Ising model on the breathing pyrochlore lattice, with J₁, J₂, J₄, W and h

The infinite breathing pyrochlore lattice has sites (0,0,0), (2,2,0), (2,0,2), (0,2,2), repeated with periods (5,5,0), (5,0,5) and (0,5,5), with metric R² = x² + y² + z². Each site has a spin σ = ±1, and H = Σ J σᵢσⱼ + Σ W σᵢσⱼσₖ − Σ h σᵢ, counting each pair once, with couplings labelled by symmetry class. W acts on every image of the equilateral triangle (−3,0,−3), (−3,−3,0), (0,0,0) (1 per site).

class | R² | example | pairs per site
1 | 8 | (0,0,0) to (2,2,0) | 3/2
2 | 18 | (−3,−3,0) to (0,0,0) | 3/2
4 | 50 | (0,0,0) to (−5,5,0) | 3

Bound the ground-state energy per site, E₀, for (J₁, J₂, J₄, W, h) = (−6, −1, 1, 1, 2), (5, 3, 1, 1, 15) and (10, 1, 1, −2, 2).

With spatial averages M = ⟨σ⟩, C = ⟨σᵢσⱼ⟩ and T = ⟨σᵢσⱼσₖ⟩, the energy per site is E = (3/2)J₁C₁ + (3/2)J₂C₂ + 3J₄C₄ + WT − hM. An inequality that holds in every state of a small cluster can be averaged over all the cluster's symmetry images. That makes it a linear constraint on these moments in any configuration, periodic or not. Below, a, b, c, … are the values on a cluster's sites, in order, and brackets give the classes of their pairs. Each step adds a constraint that the last optimum violates, and minimizes E again. The steps were picked from a wider search, with the final certificate known.

For (−6, −1, 1, 1, 2), E = −2M − 9C₁ − (3/2)C₂ + 3C₄ + T. Term by term, E ≥ −33/2 at the moments (M, C₁, C₂, C₄, T) = (1, 1, 1, −1, −1).
On the pair a (0,0,0), b (−5,5,0) [in class 4], L₁ = ⟨(1−a)(1−b)⟩ = 1 − 2M + C₄ ≥ 0. It was −2 at the last optimum; now linear programming gives E ≥ −29/2 at (0, 1, 1, −1, −1).
On the equilateral triangle a (0,0,0), b (−5,5,0), c (−5,0,5) [all pairs in class 4], ⟨(a+b+c)²⟩ = 3 + 6C₄ ≥ 1, as the sum is odd, so L₂ = 1 + 3C₄ ≥ 0. It was −2; now E ≥ −79/6 at (1/3, 1, 1, −1/3, −1).
On (−3,0,−3), (−3,−3,0), (0,0,0), add these lines, whose means follow the arrows:
  −(a + b + c) → −3M
  −(ab + ac + bc) → −3C₂
  3abc → 3T
Over 2³ states the least sum is −3, so L₃ = 1 − M − C₂ + T ≥ 0. It was −4/3; now E ≥ −71/6 at (1/3, 1, 1, −1/3, 1/3).
On a (−5,−3,2), b (−3,−3,0), c (0,0,0), d (0,2,2) [ab, cd in class 1; bc in 2; da in 4], one of a = b, b = c, c = d, d ≠ a must fail. Their failure rates obey 2(1 − C₁)/2 + (1 − C₂)/2 + (1 + C₄)/2 ≥ 1, or L₄ = 2 − 2C₁ − C₂ + C₄ ≥ 0. It was −4/3; now E ≥ −67/6 at (1/3, 1, −1/3, −1/3, −1).
On the regular tetrahedron a (0,−3,−3), b (−3,0,−3), c (−3,−3,0), d (0,0,0) [all pairs in class 2], ⟨(a+b+c+d−1)²⟩ = 5 − 8M + 12C₂ ≥ 1, so L₅ = 1 − 2M + 3C₂ ≥ 0. It was −2/3; now E ≥ −107/10 at (1/5, 1, −1/5, −1/5, −1).
On the regular tetrahedron a (0,−3,−3), b (−3,0,−3), c (−3,−3,0), d (0,0,0), add:
  a + b + c + d → 4M
  2(ab + ac + ad + bc + bd + cd) → 12C₂
  3(abc + abd + acd + bcd) → 12T
Over 2⁴ states the least sum is −4, so L₆ = 1 + M + 3C₂ + 3T ≥ 0. It was −12/5; now E ≥ −21/2 at (1/2, 1, 0, 0, −1/2).
The certificate is E + 21/2 = L₁ + (1/4)L₃ + 2L₄ + (1/4)L₆ + 5(1 − C₁), in which no term is negative. From above, a search of periodic cells suggests σ = −1 only at (0,0,0), (2,2,0), (2,0,2), (0,2,2), with periods (10,0,0), (0,10,0), (0,0,10) (16-site cell). Per cell 0 of 24, 12 of 24 and 24 of 48 pairs are antiparallel, which matches the optimum, so E₀ = −21/2.
Relative to the ordering energy (a uniformly random configuration’s energy minus this one’s), 21/2, the gap went 57%, 38%, 25%, 13%, 6.3%, 1.9%, 0, and dropping one constraint reopens it to 2.7% (L₃), 13% (L₄) or 1.9% (L₆). Dropping just L₁ costs nothing. The simpler choice of σ = −1 only where y ≡ 0 mod 2 (8-site cell) has moments (0, 1, −1/3, −1/3, 0), so the certificate's nonzero terms are L₁ = 2/3 and L₃ = 4/3, and it lies 2/3 + (1/4)·(4/3) = 1 above the lower bound.

For (5, 3, 1, 1, 15), E = −15M + (15/2)C₁ + (9/2)C₂ + 3C₄ + T. With L₁ to L₆, E ≥ −53/3 at (1, −1, 1/3, 1, 1/3).
On (0,0,0), (2,2,0) [in class 1], L₇ = ⟨(1−a)(1−b)⟩ = 1 − 2M + C₁ ≥ 0. It was −2; now E ≥ −10 at (0, −1, −1/3, −1/3, 0).
On (0,0,0), (2,2,0), (2,0,2) [all pairs in class 1], (a+b+c)² ≥ 1 gives L₈ = 1 + 3C₁ ≥ 0. It was −2; now E ≥ −28/3 at (1/3, −1/3, −1/9, −1/3, −1/3).
On the regular tetrahedron a (0,0,0), b (2,2,0), c (2,0,2), d (0,2,2) [all pairs in class 1], ⟨(a+b+c+d−1)²⟩ = 5 − 8M + 12C₁ ≥ 1, so L₉ = 1 − 2M + 3C₁ ≥ 0. It was −2/3; now E ≥ −8 at (1/2, 0, 0, 0, −1/2).
The certificate is E + 8 = 3L₁ + (3/4)L₃ + (5/3)L₅ + (1/12)L₆ + (5/2)L₉. Take σ = −1 only at (2,5,−3), (0,0,0), (5,−3,2), (−3,2,5), with periods (10,0,0), (0,10,0), (0,0,10) (16-site cell). Per cell 12 of 24, 12 of 24 and 24 of 48 pairs are antiparallel, which matches the optimum, so E₀ = −8.
Relative to the ordering energy, 8, the gap went 121%, 25%, 17%, 0, and dropping one constraint reopens it to 13% (L₁), 44% (L₅), 1.4% (L₆) or 17% (L₉). Dropping just L₃ costs nothing. For general couplings the multipliers are 3J₄ on L₁, (3W + 3h − 3J₁ − 3J₂ − 18J₄)/8 on L₃, (3J₂ + 3h − 3J₁ − 18J₄ − W)/12 on L₅, (3J₁ + 3J₂ + 18J₄ + 5W − 3h)/24 on L₆ and J₁/2 on L₉. Varying h alone, the proof holds for 13 ≤ h ≤ 47/3.

For (10, 1, 1, −2, 2), E = −2M + 15C₁ + (3/2)C₂ + 3C₄ − 2T. With L₁ to L₉, E ≥ −17/2 at (0, −1/3, −1/3, −1/3, 1).
On (−3,0,−3), (−3,−3,0), (0,0,0) [all pairs in class 2; abc in T], L₁₀ = ⟨(1−a)(1−b)(1−c)⟩ = 1 − 3M + 3C₂ − T ≥ 0. It was −1; now E ≥ −8 at (0, −1/3, 0, −1/3, 1).
On the sites of L₆, add:
  −(a + b + c + d) → −4M
  2(ab + ac + ad + bc + bd + cd) → 12C₂
  −3(abc + abd + acd + bcd) → −12T
Over 2⁴ states the least sum is −4, so L₁₁ = 1 − M + 3C₂ − 3T ≥ 0. It was −2; now E ≥ −7 at (0, −1/3, 2/3, −1/3, 1).
On the sites of L₃, add:
  a + b + c → 3M
  −(ab + ac + bc) → −3C₂
  −3abc → −3T
Over 2³ states the least sum is −3, so L₁₂ = 1 + M − C₂ − T ≥ 0. It was −2/3; now E ≥ −41/6 at (0, −1/3, 1/3, −1/3, 2/3).
The certificate is E + 41/6 = L₂ + (25/6)L₈ + (5/6)L₉ + (7/12)L₁₁ + (1/4)L₁₂. Take σ = −1 only where 2x + z ≡ 0, 1, 6, 7, 9, 10, 14, 17 mod 20 (16-site cell). Per cell 16 of 24, 10 of 24 and 32 of 48 pairs are antiparallel, and the moments are (0, −1/3, 1/6, −1/3, 1/2), so −41/6 ≤ E₀ ≤ −27/4. The gap, (1/4)·(1/3) = 1/12, comes from L₁₂ = 1/3. The search did not close it.
Relative to the ordering energy, 27/4, the gap went 26%, 19%, 3.7%, 1.2%, and dropping one constraint widens it to 31% (L₂), 125% (L₈), 9.5% (L₉), 19% (L₁₁) or 3.7% (L₁₂). The simpler choice of σ = −1 only where 2x + y ≡ 0, 6, 7, 9 mod 10 (8-site cell) has moments (0, −1/3, −1/3, −1/3, 0), so the certificate's nonzero term is L₁₂ = 4/3, and it lies (1/4)·(4/3) = 1/3 above the lower bound.

The searches whose results were kept took 0.9 s.